Extinction rate of a population with threshold infection and death by isolation

Each site of an infinite chain is empty (0) or holds a particle (1). Strings of adjacent sites change as follows:
1 → 0 at rate 1
100 → 110, 001 → 011 and 101 → 111 at rate 0.75 each
010 → 000 at rate 0.5
Bound the gap α above the empty state: the supremum of the rates at which the mean particle number decays exponentially from every finite start.

Bounds are rounded outwards (lower ones down, upper ones up). The percentage width comes from the printed bounds.

Let [w] count the occurrences of a pattern w, with * for any site, and let a prime denote the expected rate of change. Empty sites can be eliminated, as in [10] = [1] − [11]. Then
[1]′ = −0.5[11] − 0.75[1*1] + 0.25[111]
[11]′ = 1.5[1] − 3.5[11]
[1*1]′ = 1.5[11] − 3[1*1] − 0.5[111] + 1.5[1**1] − [1*11] − [11*1] + 0.5[1111]
[111]′ = 1.5[11] + 0.75[1*1] − 5.25[111]

Lower bounds. These equations need not close. It is enough to find a combination F, at least a multiple of the particle number, with F′ ≤ −γF in every finite configuration; then α ≥ γ.
- F = [1] has F′ = −0.5[11] − 0.75[1*1] + 0.25[111]. On the configurations 1, 11, 101, 111, 1001, 1011, 1101, 1111, −F′/F is 0, 0.25, 0.38, 0.50, 0, 0.42, 0.42, 0.63. In general −F′ = 0.5[11] + 0.75[101] + 0.5[111] ≥ 0, which does not show decay.
- F = 5[1] − [11] = 4[1] + [01] has F′ = −1.5[1] + [11] − 3.75[1*1] + 1.25[111]. On the configurations 1, 11, 101, 111, 1001, 1011, 1101, 1111, −F′/F is 0.30, 0.22, 0.68, 0.38, 0.30, 0.52, 0.52, 0.47. In general −F′ − 0.22F = 0.01[1] + 0.39[010] + 3.75[101] + 2.11[111] ≥ 0, so α ≥ 0.22.
- F = 50[1] − 12[11] − 13[1*1] + 4[111] = 29[1] + 8[01] + 13[001] + 9[011] has F′ = −18[1] + 3.5[11] + 4.5[1*1] − 2[111] − 19.5[1**1] + 13[1*11] + 13[11*1] − 6.5[1111]. On the configurations 1, 11, 101, 111, 1001, 1011, 1101, 1111, −F′/F is 0.36, 0.37, 0.36, 0.38, 0.56, 0.42, 0.42, 0.39. In general −F′ − 0.36F = 0.82[11] + 0.18[101] + 0.74[111] + 19.5[1001] + 6.5[1011] + 6.5[1101] ≥ 0, so α ≥ 0.36.

Upper bounds. Ending the process once its particles span more than 3 sites only speeds the decay. The shapes 1, 11, 101, 111 then have the generator G = [[−3,1.5,0,0], [2,−3.5,0,1.5], [3,0,−5.25,0.75], [0,2,1,−4.5]]. The vector f = (19, 26, 16, 19) has −Gf = (18, 24.5, 12.75, 17.5) ≤ 0.948f, so α ≤ 0.948. Widths 2, 4, 6, 9, 12 with f optimized give 1.50, 0.686, 0.493, 0.418, 0.4002 (the last in 4 s).

An F with F′ ≥ −γF likewise gives α ≤ γ. Linear programs over the patterns up to each length, verified in integers, give:
length | α ≥ | α ≤ | seconds
1 | none | 1.00 | 0.2
2 | 0.229 | 0.894 | 0.2
3 | 0.372 | 0.581 | 0.2
4 | 0.387 | 0.493 | 0.2
5 | 0.3924 | 0.450 | 0.3
6 | 0.3937 | 0.427 | 0.6
8 | 0.3944 | 0.406 | 9

So 0.3944 ≤ α ≤ 0.4002, a width of 1.4% of the upper bound. Of the lengths tried, 2 is the first to prove exponential extinction.